A particle in an undecomino

· · A · ·
B C D · ·
E F G H I
· J · K ·

A to K are unit squares. Bound the lowest eigenvalue λ of the continuum −∇² in the lettered region, with ψ = 0 on its walls. How is the kinetic energy shared between the directions?

Bounds, including the ranges in percent, are rounded outwards (lower ones down, upper ones up). Gaps and those ranges come from the printed bounds.

Enlarging the region lowers λ, so the enclosing 5×4 box gives λ ≥ π²(1/25 + 1/16) ≥ 1.011. Rounding it into a disc of the same area 11 also lowers it (Faber–Krahn), so λ ≥ 2.4048²π/11 ≥ 1.651. Along a wall-to-wall chord of length ℓ, the kinetic energy is at least π²/ℓ² per unit probability. Summed over the axis-parallel chords through a point, 1/ℓ² is 1/25 + 1/9 = 34/225 in F and G; 1/9 + 1/9 = 2/9 in C and D; 1/25 + 1/4 = 29/100 in E and H; 1/9 + 1/4 = 13/36 in B; 1/25 + 1 = 26/25 in I; 1/9 + 1 = 10/9 in A and J; and no less in K. So λ ≥ 34π²/225 ≥ 1.491.

The inscribed 3×2 rectangle BCDEFG gives λ ≤ 13π²/36 ≤ 3.565. A better trial state mixes the normalized ground states of four rectangles, each extended by zero: u₁ on BCDEFG (3×2, level 3.565), u₂ on EFGHI (5×1, level 10.27), u₃ on ADG (1×3, level 10.97) and u₄ on CFJ (1×3, level 10.97). Where they overlap, (∫uᵢuⱼ, ∫∇uᵢ·∇uⱼ) is (0.439, 1.26) for u₁u₂; (0.290, 0.637) for u₁u₃; (0.580, 1.28) for u₁u₄; (0.202, 0.302) for u₂u₃; (0.326, 0.488) for u₂u₄. These are rounded to the safe side, and ψ = 20u₁ + u₂ + u₃ + 2u₄ has ∫ψ² ≥ 483.268 and ∫|∇ψ|² ≤ 1671.956, so λ ≤ 3.460.

Hersch's method gives each shared edge its own number p, and adds p∫ψ² over that edge to the energy on one side and −p∫ψ² on the other, which changes nothing in total. Each square then separates into intervals with these Robin coefficients at their ends (∞ at walls), and λ is at least the lowest square's level. The table gives each interval's two coefficients and its ground state, with rounded constants and coordinates measured within the square, and adds up the exact levels, each rounded down.

square | x ends: ground state | y ends: ground state | level ≥
A | (∞, ∞): sin(πx) | (−2.65, ∞): sinh(2.62(1−y)) | 9.869 − 6.876 = 2.993
B | (∞, −0.64): sin(1.00x) | (−0.24, ∞): sin(1.40(1−y)) | 1.005 + 1.963 = 2.968
C | (0.64, 0.11): cos(0.806x − 0.67) | (−0.08, ∞): sin(1.52(1−y)) | 0.650 + 2.304 = 2.954
D | (−0.11, ∞): sin(1.50(1−x)) | (−0.37, 2.65): sin(0.850(1−y) + 0.31) | 2.242 + 0.722 = 2.964
E | (∞, −0.99): sin(0.173x) | (∞, 0.24): sin(1.71y) | 0.029 + 2.924 = 2.953
F | (0.99, 0.73): cos(1.22x − 0.68) | (2.65, 0.08): sin(1.21y + 0.43) | 1.489 + 1.461 = 2.950
G | (−0.73, 1.7): sinh(0.453(1−x) + 0.27) | (∞, 0.37): sin(1.78y) | −0.206 + 3.154 = 2.948
H | (−1.7, 2.65): sinh(1.67(1−x) + 0.74) | (2.65, ∞): sin(2.40(1−y)) | −2.800 + 5.782 = 2.982
I | (−2.65, ∞): sinh(2.62(1−x)) | (∞, ∞): sin(πy) | −6.876 + 9.869 = 2.993
J | (∞, ∞): sin(πx) | (∞, −2.65): sinh(2.62y) | 9.869 − 6.876 = 2.993
K | (∞, ∞): sin(πx) | (∞, −2.65): sinh(2.62y) | 9.869 − 6.876 = 2.993

Hence λ ≥ 2.948, set by G. Subdividing tightens this. Each row below uses the optimal p on its grid for the lower bound, and Rayleigh–Ritz with piecewise biquadratic functions for the upper one. Graded parts grow as 1:3:5:… from both ends.

parts per side | numbers p | functions | lower | upper | gap/upper | time
1 | 12 | 25 | 2.956 | 3.208 | 7.9% | 7 ms
2 equal | 68 | 137 | 3.017 | 3.170 | 4.8% | 20 ms
4 equal | 312 | 625 | 3.081 | 3.156 | 2.4% | 30 ms
8 equal | 1328 | 2657 | 3.117 | 3.151 | 1.1% | 0.1 s
8 graded | 1328 | 2657 | 3.132 | 3.148 | 0.51% | 0.1 s
16 graded | 5472 | 10945 | 3.1423 | 3.1469 | 0.15% | 0.6 s

The certificate's 2.948 closes 87% of the gap between Faber–Krahn's 1.651 and the upper bound 3.1469.

Let T be the ground state's kinetic energy along the x axis. Multiplying that term by t is the same as dividing lengths along the axis by √t, and the new level is at most 3.1469 + (t − 1)T.

t | lower | upper | hence
0.25 | 2.0204 | 2.0279 | T ≤ 1.51
0.64 | 2.6853 | 2.6928 | T ≤ 1.29
0.81 | 2.9088 | 2.9164 | T ≤ 1.26
1.21 | 3.3791 | 3.3868 | T ≥ 1.10
1.44 | 3.6292 | 3.6372 | T ≥ 1.09
4 | 6.025 | 6.040 | T ≥ 0.959

With 3.1423 ≤ λ ≤ 3.1469, T is 34% to 41% of λ along x (the best trial state has 37.3%).